Magnetization steps of spins 1 on a 15-site fragment of the simple cubic lattice

All 15 sites have spin s = 1. H = Σ J Sᵢ·Sⱼ over 18 bonds:
J = 1 on 1–3, 2–3, 2–5, 3–4, 3–6, 4–7, 5–6, 6–7, 6–8, 8–10, 9–10, 9–12, 10–11, 10–13, 11–14, 12–13, 13–14, 13–15
Bound the lowest energy E(S) of each total spin. With M the total Sᶻ, which M are provably the ground state's in H − hM?

Bounds on E(S) are rounded outwards (lower ones down, upper ones up), and the largest ε is rounded up. Gaps, steps and percentages come from the printed numbers.

The polarized state has E(15) = 18×1 = 18. A magnon Σ uᵢS⁻ᵢ lowers this by ε if εuᵢ = Σⱼ J sⱼ(uᵢ − uⱼ). Here Σⱼ J sⱼ is 1 on {1,15}, 2 on {2,4,5,7,8,9,11,12,14} and 4 on {3,6,10,13}, which leads to ε(ε − 1)²(ε − 3)²(ε⁵ − 13ε⁴ + 57ε³ − 98ε² + 56ε − 5)(ε⁵ − 15ε⁴ + 81ε³ − 194ε² + 204ε − 75) = 0. The largest ε is just under 6.0204. With each spin split into 2s spins 1/2, magnons are bosons whose hard cores and SᶻSᶻ repulsion (J > 0) only raise the energy, so E(15 − k) ≥ 18 − 6.0204k, and ε is the saturation field.

For S = 13, split H − 6M into solvable pieces, whose minima add up to a lower bound. S(A) sums the spins on the sites A, and a ⊗ b → c gives the sizes of two spins and of their sum. M′ is a piece's own M:
  S₂·S₅ − 2M′ is least at 1 ⊗ 1 → 1: −1 − 2×1 = −3; likewise S₄·S₇, S₉·S₁₂ and S₁₁·S₁₄
  0.75 S₃·S₆ − 1.5M′ is least at 1 ⊗ 1 → 1: 0.75×(−1) − 1.5×1 = −2.25; likewise S₁₀·S₁₃
  0.25 S₆·S₈ − 0.5M′ is least at 1 ⊗ 1 → 1: 0.25×(−1) − 0.5×1 = −0.75; likewise S₈·S₁₀
  S₃·S(1,2,4) − 4M′ is least at 1 ⊗ 3 → 3: −1 − 4×3 = −13; likewise S₁₃·S(12,14,15)
  0.25 S₆·S(3,8) − 0.5M′ is least at 1 ⊗ 2 → 1: 0.25×(−3) − 0.5×1 = −1.25; likewise S₁₀·S(8,13)
  0.5 S₆·S(5,7) − 1.5M′ is least at 1 ⊗ 2 → 2: 0.5×(−1) − 1.5×2 = −3.5; likewise S₁₀·S(9,11)
  0.5 S₆·S(5,7,8) − 2M′ is least at 1 ⊗ 3 → 3: 0.5×(−1) − 2×3 = −6.5; likewise S₁₀·S(8,9,11)
Bonds in several pieces get their full J: 0.75 + 0.25 = 1 on 3–6; 2×0.5 = 1 on 5–6; 0.5 + 2×0.25 = 1 on 6–8 (and bonds equivalent by symmetry). The pieces' fields total 4 on 1, 15; 4 + 2 = 6 on 2, 4, 12, 14; 4 + 1.5 + 0.5 = 6 on 3, 13; 2×2 + 1.5 = 5.5 on 5, 7, 9, 11; 2 + 2×1.5 + 2×0.5 = 6 on 6, 10; 2×2 + 4×0.5 = 6 on 8. The field missing on single spins costs at most 2×2×1 + 4×0.5×1 = 6. The sum is −4×3 − 2×2.25 − 2×0.75 − 2×13 − 2×1.25 − 2×3.5 − 2×6.5 − 6 = −72.5, so at M = S, E(S) ≥ −72.5 + 6S.

A moment bound minimizes ⟨H⟩ requiring only ⟨O†O⟩ ≥ 0 for spin polynomials O of a given degree, and that S² acts as S(S+1) in the moments used. From degree 2 it also uses two facts about a sector's lowest state: ⟨[H, Sᵢ·Sⱼ×Sₖ]⟩ = 0, and ⟨[O, [H, O]]⟩ ≥ 0 for O = Σ c Sᵢ·Sⱼ. At S = 13 the sizes are 33 (<0.1 s) and 1217 (3 s) moments. Certified bounds on E(S), with the pieces retuned for each S:
S | multiplets | magnons ≥ | pieces ≥ | degree 1 ≥ | degree 2 ≥ | trial ≤
14 | 14 | 11.979 | 11.714 | −8.228 | 11.694 | 11.980
13 | 105 | 5.959 | 5.500 | −12.686 | 5.963 | 6.160
12 | 545 | −0.062 | −0.364 | −16.648 | 0.809 | 1.240
11 | 2170 | −6.082 | −5.556 | −20.145 | −3.757 | −3.398
10 | 6993 | −12.102 | −10.000 | −23.209 | −7.721 | −7.185
9 | 18,837 | −18.123 | −14.000 | −25.871 | −11.113 | −10.658
8 | 43,290 | −24.143 | −17.445 | −28.163 | −13.984 | −13.426
7 | 85,995 | −30.164 | −20.400 | −30.112 | −16.389 | −15.901
6 | 148,785 | −36.184 | −22.688 | −31.745 | −18.383 | −17.864
5 | 224,796 | −42.204 | −24.000 | −33.088 | −20.003 | −19.552
4 | 295,659 | −48.225 | −24.600 | −34.165 | −21.275 | −20.856
3 | 334,425 | −54.245 | −25.000 | −34.997 | −22.222 | −21.891
2 | 315,420 | −60.266 | −25.000 | −35.604 | −22.870 | −22.626
1 | 227,475 | −66.286 | −25.000 | −36.001 | −23.228 | −23.109
0 | 83,097 | −72.306 | −25.000 | −35.237 | −23.027 | −22.853

Relative to the spectrum's width, about 18 + 23.109 = 41.109, the worst gaps to the trial energies are 120% for magnons (at S = 0), 12% for pieces (at S = 6), 49% for degree 1 (at S = 14) and 1.4% for degree 2 (at S = 8).

M = S is lowest wherever its trial energy − hS is below the lower bound − hS′ of every other spin S′. That proves these steps below saturation:
  M = 1 between h = 0 and −22.87 + 23.109 = 0.239
  M = 13 between h = 6.16 − 0.809 = 5.351 and 11.979 − 6.16 = 5.819
  M = 14 between h = 11.98 − 5.963 = 6.017 and 18 − 11.98 = 6.02
The widest of these, at 13/15 of the full M, spans 7.8% of the saturation field. With the upper and lower bounds swapped, the same test shows that S = 0 is never lowest at any h ≥ 0. The table leaves M = 2, 3, 4, 5, 6, 7, 8, 9, 10, 11 and 12 undecided. The graph is bipartite, so Lieb–Mattis gives S = 1 at h = 0 without any numerics.